Li₃Be¹²⁺ as a puckered square: a lower bound from the local energy of a combination of Slater functions

An electron moves around these fixed nuclei, with positions (x, y, z) in bohr:
  1: charge 4 at (0.242, 0, 0.079)
  2: charge 3 at (−0.083, 0.325, −0.133)
  3: charge 3 at (−0.083, −0.325, −0.133)
  4: charge 3 at (−0.408, 0, 0.079)
E is the ground-state energy. In atomic units, without the constant repulsion between the nuclei, H = −∇²/2 + V, where V is the sum over the nuclei of −(charge)/(distance from the nucleus). Write Δ for ∇².
A variational calculation with many Gaussians gives E ≈ −26.91 (computed). The task is to prove a lower bound without a basis set.

Terms that are alike share a coefficient, and are written as sums:
  Σ is over all the nuclei
  Σ_A is over nucleus 1
  Σ_B is over nuclei 2 and 3
  Σ_C is over nucleus 4
  Σ_K is over the pairs (1, 2) and (1, 3), 0.51 apart
  Σ_L is over the pairs (2, 4) and (3, 4), 0.51 apart
  Σ_M is over the pair (1, 4), 0.65 apart
  Σ_N is over the pair (2, 3), 0.65 apart
  Σ_U is over the triples (1, 2, 4) and (1, 3, 4)
Inside a sum, a, b and d are the electron's distances from the first, second and third nucleus. So |∇a| = 1 and Δa = 2/a, and c = ∇a·∇b is the cosine of the angle between the directions to the two nuclei. Also r² = x² + y² + z².

For a positive function P, which may have cusps but no kink across a surface, the local energy of φ = P is
  W = Hφ/φ = V − ΔP/(2P).
For any state ψ, integration by parts gives ⟨ψ|H − W|ψ⟩ = ∫|∇ψ − ψ∇φ/φ|²/2 ≥ 0, so E ≥ inf W (Barta's inequality). If P is a linear combination of fixed functions, W ≥ a given bound is one linear constraint on the coefficients for each point, so the best bound comes from linear programs, and needs no integrals. Only a few constraints are active. Adding a multiple of f to P changes W at the rate ((V − W)f − Δf/2)/P. The sum of these rates, weighted by the active constraints' Lagrange multipliers, is the rate at which the best bound starts to change, so it gives the coefficient's sign. The exception is an f that outgrows P far away, as a negative coefficient would then make P negative. Limits are for ε → 0⁺. Where W diverges, the constraint is that its leading coefficient is not negative, and the rates are those of that coefficient. The rates use the printed coefficients. Multipliers and optimized values are only computed. The multipliers add up to 1, apart from those where W diverges, and negligible ones are left out. “Proved” means that P > 0 and W ≥ the bound were verified for all configurations by interval arithmetic on boxes, with 1/r as a coordinate far away, and with each pole bounded through its coefficient. Proved bounds are rounded down, and the gaps and their percentages come from the bounds and E as printed.

Far away, W tends to −k²/2 if P falls off as exp(−kr), so the bound can only approach E if k ≤ √(−2E) ≈ 7.34. Start with equal orbitals on all the nuclei, P = Σ(exp(−7a)). At a nucleus, W has a pole with coefficient 7/P minus the charge. For one nucleus of each kind:
  nucleus 1: P ≈ 1.068, coefficient 2.554
  nucleus 2: P ≈ 1.068, coefficient 3.554
  nucleus 4: P ≈ 1.068, coefficient 3.554
No pole is negative, and E ≥ −42.2 is proved, which leaves a gap of 15 to the computed E. W is lowest at (−0.06, 0, −0.01), 0.31 from nucleus 1, which is constraint (1).

Each new term comes from a scan of simple ones, with exponents and constants sized from the variational calculation. Every candidate in turn is added, with all the coefficients roughly optimized, and is set aside if that fails or makes them very large. One of the rest is picked by how close its bound comes to the computed E, with a penalty for a long formula. The other candidates shown are sampled afterwards, favouring those that gain, but leaving out any that beat it or nearly tie. Pairs of the candidates shown are tried too, though some may be skipped. A pair is kept only if it looks clearly better than those tried that include the term picked and have no tiny coefficient. The search also tries dropping a term that it added earlier. These tries are reported only when they are adopted.

Round 1. About 150 candidates are tried for a term βf, including these:
  f = exp(−10√(0.3 + r²)), Δf = (100r²/(0.3 + r²) + 10r²/((0.3 + r²)√(0.3 + r²)) − 30/√(0.3 + r²)) exp(−10√(0.3 + r²)).
  f = exp(−7√(0.3 + r²)), Δf = (49r²/(0.3 + r²) + 7r²/((0.3 + r²)√(0.3 + r²)) − 21/√(0.3 + r²)) exp(−7√(0.3 + r²)).
  f = Σ_A(a exp(−20a)), Δf = Σ_A((2/a − 80 + 400a) exp(−20a)).
  f = Σ_C(exp(−10a)), Δf = Σ_C((100 − 20/a) exp(−10a)).
  f = Σ_M((a − b)² exp(−3.5a − 3.5b)), Δf = Σ_M((4(a − b)/a − 7(a − b)²/a − 4(a − b)/b − 7(a − b)²/b + 4(1 − c) + 24.5(1 + c)(a − b)²) exp(−3.5a − 3.5b)).
With all the coefficients optimized again:
  f | rate at (1) | best β | bound
  exp(−10√(0.3 + r²)) | 0.34 | 90 | −33.3
  exp(−7√(0.3 + r²)) | 1.3 | 23 | −32.1
  Σ_A(a exp(−20a)) | −0.13 | −8.8 | −41.3
  Σ_C(exp(−10a)) | −1.4 | −0.54 | −41.5
  Σ_M((a − b)² exp(−3.5a − 3.5b)) | −0.94 | −6.5 | −39.0
Keep exp(−7√(0.3 + r²)), so that P = Σ(exp(−7a)) + β exp(−7√(0.3 + r²)).
With β = 23, E ≥ −32.2 is proved, which leaves a gap of 5.3.
At the optimum, the active constraints are:
  (1) (0.13, 0, 0.02), 0.13 from nucleus 1: multiplier 0.68
  (2) (−0.25, 0.14, −0.05), 0.25 from nucleus 4: multiplier 0.32

Round 2. About 150 candidates are tried for a term γf, including these:
  f = Σ_L(exp(−5.6a − 1.4b)), Δf = Σ_L((−11.2/a − 2.8/b + 1.96(17 + 8c)) exp(−5.6a − 1.4b)).
  f = Σ_N((a² − b²) exp(−10a) + (b² − a²) exp(−10b)), Δf = Σ_N((−60a + 20b²/a + 100a² − 100b² + 40bc) exp(−10a) + (20a²/b − 60b − 100a² + 40ac + 100b²) exp(−10b)).
  f = Σ_U(exp(−2.4a − 2.4b − 2.4d)).
  f = Σ_K(a² exp(−7b)), Δf = Σ_K((6 − 14a²/b + 49a² − 28ac) exp(−7b)). It outgrows P far away, so γ ≥ 0.
  f = Σ_L(a² exp(−7b)), Δf = Σ_L((6 − 14a²/b + 49a² − 28ac) exp(−7b)). It outgrows P far away, so γ ≥ 0.
  f = Σ_A(a² exp(−10a)), Δf = Σ_A((6 − 60a + 100a²) exp(−10a)).
With all the coefficients optimized again:
  f | rates at (1), (2) | weighted sum | best γ | bound
  Σ_L(exp(−5.6a − 1.4b)) | −2.2, 2.6 | −0.66 | no gain (meaning under about 1% of what is left to gain)
  Σ_N((a² − b²) exp(−10a) + (b² − a²) exp(−10b)) | 0.31, 1.3 | 0.63 | 1.0 | −31.7
  Σ_U(exp(−2.4a − 2.4b − 2.4d)) | 1.0, 2.0 | 1.3 | 3.0 | −30.4
  Σ_K(a² exp(−7b)) | −0.49, −0.47 | −0.48 | no gain
  Σ_L(a² exp(−7b)) | −0.26, −2.2 | −0.88 | no gain
  Σ_A(a² exp(−10a)) | −0.090, −0.019 | −0.067 | −15 | −31.6
Keep Σ_U(exp(−2.4a − 2.4b − 2.4d)), so that P = Σ(exp(−7a)) + β exp(−7√(0.3 + r²)) + γ Σ_U(exp(−2.4a − 2.4b − 2.4d)).
With γ = 3 and β = 15, E ≥ −30.5 is proved, which leaves a gap of 3.6.
At the optimum, the active constraint is:
  (1) (0.22, 0.069, −0.065), 0.16 from nucleus 1: multiplier 1

Round 3. So far k = 7. Try other values in P = Σ(exp(−ka)) + β exp(−k√(0.3 + r²)) + γ Σ_U(exp(−ka/3 − kb/3 − kd/3)), with k/3 rounded up to two digits, optimizing the coefficients for each:
  k = 5.2: −32.5
  k = 5.8: −30.9
  k = 6.3: −30.7
  k = 6.8: −30.5
  k = 7: −30.4
  k = 7.3: −30.5
So k stays at 7.

Round 4. About 150 candidates are tried for a term δf, including these:
  f = Σ_K(exp(−7a)/(1 + b)), Δf = Σ_K((−14/(a(1 + b)) + 49/(1 + b) − 2/(b(1 + b)²) + 14c/(1 + b)² + 2/(1 + b)³) exp(−7a)).
  f = Σ_B(exp(−7a)/(1 + a)), Δf = Σ_B((−14/(a(1 + a)) + 49/(1 + a) − 2/(a(1 + a)²) + 14/(1 + a)² + 2/(1 + a)³) exp(−7a)).
  f = Σ_M(b exp(−7a)), Δf = Σ_M((2/b − 14b/a + 49b − 14c) exp(−7a)). It outgrows P far away, so δ ≥ 0.
  f = Σ_N(exp(−7a − 3.5b) + exp(−3.5a − 7b)), Δf = Σ_N((−14/a − 7/b + 61.25 + 49c) exp(−7a − 3.5b) + (−7/a − 14/b + 61.25 + 49c) exp(−3.5a − 7b)).
With all the coefficients optimized again:
  f | rate at (1) | best δ | bound
  Σ_K(exp(−7a)/(1 + b)) | 4.1 | 0.84 | −29.1
  Σ_B(exp(−7a)/(1 + a)) | −1.6 | −0.61 | −29.3
  Σ_M(b exp(−7a)) | 1.2 | 1.6 | −29.6
  Σ_N(exp(−7a − 3.5b) + exp(−3.5a − 7b)) | −0.35 | −0.91 | −30.1
Keep Σ_K(exp(−7a)/(1 + b)), so that P = Σ(exp(−7a)) + β exp(−7√(0.3 + r²)) + γ Σ_U(exp(−2.4a − 2.4b − 2.4d)) + δ Σ_K(exp(−7a)/(1 + b)).
With δ = 0.8, γ = 4 and β = 50, E ≥ −29.2 is proved, which leaves a gap of 2.3.
At the optimum, the active constraints are:
  (1) (−0.48, 0.16, −0.12), 0.27 from nucleus 4: multiplier 0.88
  (2) (0.26, 0, −0.05), 0.13 from nucleus 1: multiplier 0.06
  (3) (−0.02, 0.23, −0.15), 0.12 from nucleus 2: multiplier 0.06

Round 5. About 150 candidates are tried for a term ηf, including these:
  f = Σ_B(exp(−7a)/(1 + a)).
  f = Σ_L(exp(−5.6a − 1.4b)).
  f = Σ_M(exp(−5a − 5b)), Δf = Σ_M((−10/a − 10/b + 50 + 50c) exp(−5a − 5b)).
  f = Σ_L(b exp(−7a)), Δf = Σ_L((2/b − 14b/a + 49b − 14c) exp(−7a)). It outgrows P far away, so η ≥ 0.
  f = Σ_C(a exp(−7a)), Δf = Σ_C((2/a − 28 + 49a) exp(−7a)). It outgrows P far away, so η ≥ 0.
  f = Σ_L(a² exp(−7b)). It outgrows P far away, so η ≥ 0.
  f = exp(−10√(0.1 + r²)), Δf = (100r²/(0.1 + r²) + 10r²/((0.1 + r²)√(0.1 + r²)) − 30/√(0.1 + r²)) exp(−10√(0.1 + r²)).
With all the coefficients optimized again:
  f | rates at (1), (2), (3) | weighted sum | best η | bound
  Σ_B(exp(−7a)/(1 + a)) | −0.75, −0.77, 4.1 | −0.46 | −0.21 | −29.04
  Σ_L(exp(−5.6a − 1.4b)) | 0.028, −0.71, 2.0 | 0.10 | no gain
  Σ_M(exp(−5a − 5b)) | −0.11, −0.053, −0.12 | −0.11 | −5.3 | −28.67
  Σ_L(b exp(−7a)) | −0.47, −0.57, 1.9 | −0.33 | no gain
  Σ_C(a exp(−7a)) | 0.91, −0.073, −0.16 | 0.79 | 0.83 | −28.84
  Σ_L(a² exp(−7b)) | 0.23, −0.052, −0.18 | 0.19 | no gain
  exp(−10√(0.1 + r²)) | −0.057, −0.065, −0.077 | −0.059 | −6.2 | −28.81
Keep Σ_M(exp(−5a − 5b)), so that P = Σ(exp(−7a)) + β exp(−7√(0.3 + r²)) + γ Σ_U(exp(−2.4a − 2.4b − 2.4d)) + δ Σ_K(exp(−7a)/(1 + b)) + η Σ_M(exp(−5a − 5b)).
With η = −5, δ = 1.2, γ = 6 and β = 46, E ≥ −28.69 is proved, which leaves a gap of 1.8.

So far, P = Σ(exp(−7a)) + 46 exp(−7√(0.3 + r²)) + 6 Σ_U(exp(−2.4a − 2.4b − 2.4d)) + 1.2 Σ_K(exp(−7a)/(1 + b)) − 5 Σ_M(exp(−5a − 5b))
gives E ≥ −28.69. The gap is 6.6% of the binding energy, −E.

The search went further. Those steps are left out, as each gained little or was not proved, but they did lead to a better bound. The best one proved is E ≥ −28.5, which leaves a gap of 1.6, and comes from
  P = Σ(exp(−7a)) + 35 exp(−7√(0.3 + r²)) + 6 Σ_U(exp(−2.4a − 2.4b − 2.4d)) + 1.1 Σ_K(exp(−7a)/(1 + b)) − 5 Σ_M(exp(−5a − 5b)) + 0.6 Σ_U((a + b + d) exp(−2.4a − 2.4b − 2.4d)).